A sum of squares for a p-wave superconductor on an open chain of five sites

The c are fermion operators, and n = c†c. The number of particles is free. Enclose the lowest eigenvalue E₀ of
  (a) H = −2n₁ + n₃ − 2n₅ + (c₂c₁ + c₃c₂ + c₄c₃ + c₅c₄ − c†₁c₂ − c†₂c₃ − c†₃c₄ − c†₄c₅ + h.c.)
  (b) H = −n₃ + (c₂c₁ + 2c₃c₂ + 2c₄c₃ + c₅c₄ − c†₁c₂ − c†₂c₃ − c†₃c₄ − c†₄c₅ + h.c.)

Bounds are rounded outwards (lower ones down, upper ones up). Unless stated otherwise, percentages come from the rounded numbers as printed.

(a) The aim is to write the energy as a constant plus squares A†A, whose means cannot be negative. H is unchanged by complex conjugation. Average the ground state over the group that this generates, and write ≃ between operators that then have equal means. Then H ≃ −2n₁ + n₃ − 2n₅ + 2c₂c₁ + 2c₃c₂ + 2c₄c₃ + 2c₅c₄ − 2c†₁c₂ − 2c†₂c₃ − 2c†₃c₄ − 2c†₄c₅. Take
  A₁ = c₁ − 2c₂ + 5c†₁ + 2c†₂
    A₁†A₁ = 29 − 24n₁ + (12c₂c₁ − 12c†₁c₂ + h.c.) ≃ 29 − 24n₁ + 24c₂c₁ − 24c†₁c₂
  A₂ = 3c₂ − 4c₃ + 3c†₂ + 2c†₃
    A₂†A₂ = 13 + 12n₃ + (18c₃c₂ − 18c†₂c₃ + h.c.) ≃ 13 + 12n₃ + 36c₃c₂ − 36c†₂c₃
  A₃ = 7c₃ − 6c₄ + 5c†₃ + 6c†₄
    A₃†A₃ = 61 + 24n₃ + (72c₄c₃ − 72c†₃c₄ + h.c.) ≃ 61 + 24n₃ + 144c₄c₃ − 144c†₃c₄
  A₄ = 2c₄ − c₅ + 2c†₄ + 5c†₅
    A₄†A₄ = 29 − 24n₅ + (12c₅c₄ − 12c†₄c₅ + h.c.) ≃ 29 − 24n₅ + 24c₅c₄ − 24c†₄c₅
Let W = 6A₁†A₁ + 4A₂†A₂ + A₃†A₃ + 6A₄†A₄, and compare it with the energy term by term:
operator | coefficient in W | in 72H
c†₁c₂ | 6·(−24) = −144 | −144
c†₂c₃ | 4·(−36) = −144 | −144
c†₃c₄ | −144 | −144
c†₄c₅ | 6·(−24) = −144 | −144
c₂c₁ | 6·24 = 144 | 144
c₃c₂ | 4·36 = 144 | 144
c₄c₃ | 144 | 144
c₅c₄ | 6·24 = 144 | 144
n₁ | 6·(−24) = −144 | −144
n₃ | 4·12 + 24 = 72 | 72
n₅ | 6·(−24) = −144 | −144
1 | 6·29 + 4·13 + 61 + 6·29 = 461 | 0
So 72H ≃ W − 461. As ⟨W⟩ ≥ 0, E₀ ≥ −461/72 ≥ −6.4028.

For an upper bound, take the state (unnormalized; a ket lists its sites' occupations, and its own creation operators stand in the order of those sites):
  2|10000⟩ + 2|00001⟩ − 2|11100⟩ − 2|11010⟩ − 6|11001⟩ − 2|10110⟩ − 5|10101⟩ − 6|10011⟩ − 2|01101⟩ − 2|01011⟩ − 2|00111⟩ + 5|11111⟩ on sites 1, 2, 3, 4 and 5, with ⟨c†₁c₂⟩ = ⟨c†₄c₅⟩ = 1/7, ⟨c†₂c₃⟩ = ⟨c†₃c₄⟩ = 19/77, ⟨c₂c₁⟩ = ⟨c₅c₄⟩ = −1/7, ⟨c₃c₂⟩ = ⟨c₄c₃⟩ = −19/77, ⟨n₁⟩ = ⟨n₅⟩ = 69/77, ⟨n₃⟩ = 3/7
This gives −4·(1/7) − 4·(19/77) = −120/77 from the hopping, 4·(−1/7) + 4·(−19/77) = −120/77 from the pairing and −4·(69/77) + 3/7 = −243/77 from the site terms. So ⟨H⟩ = −69/11 ≤ −6.2727.

Hence −6.4028 ≤ E₀ ≤ −6.2727, a gap of 4.2% of the energy that the trial state gains by hopping and pairing (3.117). Numerically (uncertified) E₀ ≈ −6.3900, so the upper bound has 90% of the slack. Of the unrounded lower bound's slack in the ground state, in shares rounded to add up, the squares in turn hold 19%, 36%, 26%, 19%.

(b) Average as before. Then H ≃ −n₃ + 2c₂c₁ + 4c₃c₂ + 4c₄c₃ + 2c₅c₄ − 2c†₁c₂ − 2c†₂c₃ − 2c†₃c₄ − 2c†₄c₅. Take
  A₁ = 2c₂ − 5c₃ + 2c₄ + 4c†₂ − 4c†₄
    A₁†A₁ = 32 − 12n₂ + 25n₃ − 12n₄ + (20c₃c₂ − 16c₄c₂ + 20c₄c₃ − 10c†₂c₃ + 20c†₂c₄ − 10c†₃c₄ + h.c.) ≃ 32 − 12n₂ + 25n₃ − 12n₄ + 40c₃c₂ − 32c₄c₂ + 40c₄c₃ − 20c†₂c₃ + 40c†₂c₄ − 20c†₃c₄
  A₂ = c₁ − c₂ + c†₁ + c†₂
    A₂†A₂ = 2 + (2c₂c₁ − 2c†₁c₂ + h.c.) ≃ 2 + 4c₂c₁ − 4c†₁c₂
  A₃ = c₄ − c₅ + c†₄ + c†₅
    A₃†A₃ = 2 + (2c₅c₄ − 2c†₄c₅ + h.c.) ≃ 2 + 4c₅c₄ − 4c†₄c₅
  A₄ = 4c₂ − 4c₄ + 2c†₂ + 7c†₃ + 2c†₄
    A₄†A₄ = 57 + 12n₂ − 49n₃ + 12n₄ + (28c₃c₂ + 16c₄c₂ + 28c₄c₃ − 14c†₂c₃ − 20c†₂c₄ − 14c†₃c₄ + h.c.) ≃ 57 + 12n₂ − 49n₃ + 12n₄ + 56c₃c₂ + 32c₄c₂ + 56c₄c₃ − 28c†₂c₃ − 40c†₂c₄ − 28c†₃c₄
Let W = A₁†A₁ + 12A₂†A₂ + 12A₃†A₃ + A₄†A₄:
operator | in W | in 24H
c†₁c₂ | 12·(−4) = −48 | −48
c†₂c₃ | −20 − 28 = −48 | −48
c†₃c₄ | −20 − 28 = −48 | −48
c†₄c₅ | 12·(−4) = −48 | −48
c₂c₁ | 12·4 = 48 | 48
c₃c₂ | 40 + 56 = 96 | 96
c₄c₃ | 40 + 56 = 96 | 96
c₅c₄ | 12·4 = 48 | 48
n₃ | 25 − 49 = −24 | −24
n₂ | −12 + 12 = 0 | 0
c†₂c₄ | 40 − 40 = 0 | 0
c₄c₂ | −32 + 32 = 0 | 0
n₄ | −12 + 12 = 0 | 0
1 | 32 + 12·2 + 12·2 + 57 = 137 | 0
So 24H ≃ W − 137. Thus E₀ ≥ −137/24 ≥ −5.7084.

For an upper bound, take the state:
  5|10000⟩ + 4|01000⟩ + 4|00010⟩ + 5|00001⟩ − 5|11100⟩ − 4|11001⟩ − 5|10110⟩ − 4|10011⟩ − 6|01110⟩ − 5|01101⟩ − 5|00111⟩ + 6|11111⟩ on sites 1, 2, 3, 4 and 5, with ⟨c†₁c₂⟩ = ⟨c†₄c₅⟩ = 25/143, ⟨c†₂c₃⟩ = ⟨c†₃c₄⟩ = 0, ⟨c₂c₁⟩ = ⟨c₅c₄⟩ = −25/143, ⟨c₃c₂⟩ = ⟨c₄c₃⟩ = −49/143, ⟨n₃⟩ = 86/143
This gives −4·(25/143) = −100/143 from the hopping, 4·(−25/143) + 8·(−49/143) = −492/143 from the pairing and −86/143 from the site terms. So ⟨H⟩ = −678/143 ≤ −4.7412.

Hence −5.7084 ≤ E₀ ≤ −4.7412, a gap of 23% of the energy that the trial state gains by hopping and pairing (4.140). Numerically E₀ ≈ −5.6390, so the upper bound has 93% of the slack. The squares hold 27%, 28%, 27%, 18%.